Squares of differential operators for a quartic dispersion

(a) On the line, with p = −i d/dx, let H = p⁴ + 6p² + 2x². Enclose E₀, the infimum of ⟨H⟩.
(b) As in (a), with H = p⁴ + 6p² + 6x².

Bounds are rounded outwards (lower ones down, upper ones up). Gaps and percentages come from the rounded numbers as printed.

(a) H is real, so take ψ real. Products are reduced by parts: ∫fψψ′ = −½∫f′ψ², ∫fψ′ψ″ = −½∫f′ψ′² and ∫fψψ″ = ∫(½f″ψ² − fψ′²).

The squares
  ‖ψ″ + (1/4)ψ‖² = ⟨p⁴ − (1/2)p² + 1/16⟩
  (13/2)‖ψ′ + (7/13)xψ‖² = ⟨(13/2)p² + (49/26)x² − 7/2⟩
  (3/26)‖xψ‖² = ⟨(3/26)x²⟩
add up to ⟨H − 55/16⟩, so E₀ ≥ 55/16 > 3.437.

The state e^(−x²/4) has ⟨p⁴⟩ = 3/16, ⟨p²⟩ = 1/4 and ⟨x²⟩ = 1, so E₀ ≤ 3/16 + 3/2 + 2 = 59/16 < 3.688.

So 3.437 ≤ E₀ ≤ 3.688, a gap of 6.8% of the height above the least value of H's Weyl symbol (3.68). Numerically (uncertified) E₀ ≈ 3.6827. On the same scale the lower bound misses it by 6.7%, and the upper by 0.14%.

(b) The squares
  ‖ψ″ + (3/5)ψ‖² = ⟨p⁴ − (6/5)p² + 9/25⟩
  (36/5)‖ψ′ + (8/9)xψ‖² = ⟨(36/5)p² + (256/45)x² − 32/5⟩
  (14/45)‖xψ‖² = ⟨(14/45)x²⟩
add up to ⟨H − 151/25⟩, so E₀ ≥ 151/25 = 6.04.

The state e^(−3x²/8) has ⟨p⁴⟩ = 27/64, ⟨p²⟩ = 3/8 and ⟨x²⟩ = 2/3, so E₀ ≤ 27/64 + 9/4 + 4 = 427/64 < 6.672.

So 6.040 ≤ E₀ ≤ 6.672, a gap of 9.6% of the height above the least value of H's Weyl symbol (6.61). Numerically (uncertified) E₀ ≈ 6.6095. On the same scale the lower bound misses it by 8.6%, and the upper by 0.95%.